A renormalized lower bound for the spin-1 XYZ chain with a field along x

Each site n ∈ ℤ has a spin Sₙ of length 1 (ħ = 1), and

H = Σₙ [−SˣₙSˣₙ₊₁ − 0.5 SʸₙSʸₙ₊₁ − 2 SᶻₙSᶻₙ₊₁ − Sˣₙ].

Bound the ground-state energy per site, e, by consistent marginals that a matrix-product tensor compresses.

Bounds are rounded outwards (lower ones down, upper ones up). Gaps come from the printed numbers.

Take the matrix-product state with A(+) = [[2, −3], [−3, 5]], A(0) = [[8, −5], [−5, 4]] and A(−) = [[20, 2], [2, 4]]. On the entries 11, 12, 22 of a symmetric M, its transfer map M → ΣAMAᵀ is [[468, −12, 38], [−6, 160, −27], [38, −54, 57]], with leading eigenvalue 471.95. Contracting with the fixed point [[0.913, −0.025], [−0.025, 0.087]] (shown rounded) on both sides gives ⟨SˣₙSˣₙ₊₁⟩ = 0.3599, ⟨SʸₙSʸₙ₊₁⟩ = −0.0760, ⟨SᶻₙSᶻₙ₊₁⟩ = 0.7055 and ⟨Sˣₙ⟩ = 0.5460, so e ≤ −2.2789. Bond dimension χ = 16 gives e ≤ −2.279552. The best product state found has −2.250000, which puts the correlation energy at about 0.029552. Gaps to −2.279552, in brackets below, are fractions of that.

Minimizing the energy over density matrices of a window whose left and right marginals agree gives e ≥ −2.435 on 2 sites (526%), −2.335 on 3 (188%), −2.305 on 4 (86%) and −2.293 on 5 (46%), the last in 9 s.

Beyond four sites, keep only ω = (1⊗W⊗1)ρ(1⊗W⊗1)ᵀ, of side 9χ², where W sends the inner spins to the product of their matrices: ++ → [[13, −21], [−21, 34]], +0 → [[31, −22], [−49, 35]], +− → [[34, −8], [−50, 14]], 0+ → [[31, −49], [−22, 35]], 00 → [[89, −60], [−60, 41]], 0− → [[150, −4], [−92, 6]], −+ → [[34, −50], [−8, 14]], −0 → [[150, −92], [−4, 6]], −− → [[404, 48], [48, 20]], and so on. If R and L multiply in one more spin's matrix on the right and on the left, the next length's ω′ ⪰ 0 has tr_right ω′ = (1⊗R)ω(1⊗R)ᵀ and tr_left ω′ = (L⊗1)ω(L⊗1)ᵀ. The state is also averaged over the rotation by π about x, which the four-site ρ must respect. The true state meets all these conditions whatever the tensor, so each entry below is a lower bound on e. A column ends when it stalls, closes the gap or grows costly.

sites | side of ρ | the tensor above | a χ = 3 tensor with energy −2.279534
6 | 729 | −2.2869 (25%), 0.5 s | −2.2869 (25%), 2 s
8 | 6561 | −2.2824 (9.6%), 0.6 s | −2.2822 (9.0%), 7 s
12 | 3¹² | −2.28049 (3.2%), 1 s | −2.28002 (1.6%), 11 s
16 | 3¹⁶ | −2.28024 (2.3%), 1 s | −2.27967 (0.40%), 22 s
24 | 3²⁴ | −2.28020 (2.2%), 2 s | −2.279577 (0.085%), 38 s
32 | 3³² | −2.28020 (2.2%), 3 s | not run

Compression leaves a gap of 0.000025 at best in this table, 538 times smaller than the 0.013448 of five full sites. A random χ = 2 tensor gives −2.2848 (18%) on 12 sites. Altogether −2.279577 ≤ e ≤ −2.279552. The lower bound comes from the table's entry for 24 sites and χ = 3, and the upper from the state with χ = 16, by separate certificates that are not printed.

uncertified mean | optimum on 24 sites, χ = 3 | a trial state of large χ
SˣₙSˣₙ₊₁ | 0.3634 | 0.3629
SʸₙSʸₙ₊₁ | −0.0750 | −0.0748
SᶻₙSᶻₙ₊₁ | 0.7020 | 0.7023
Sˣₙ | 0.5498 | 0.5495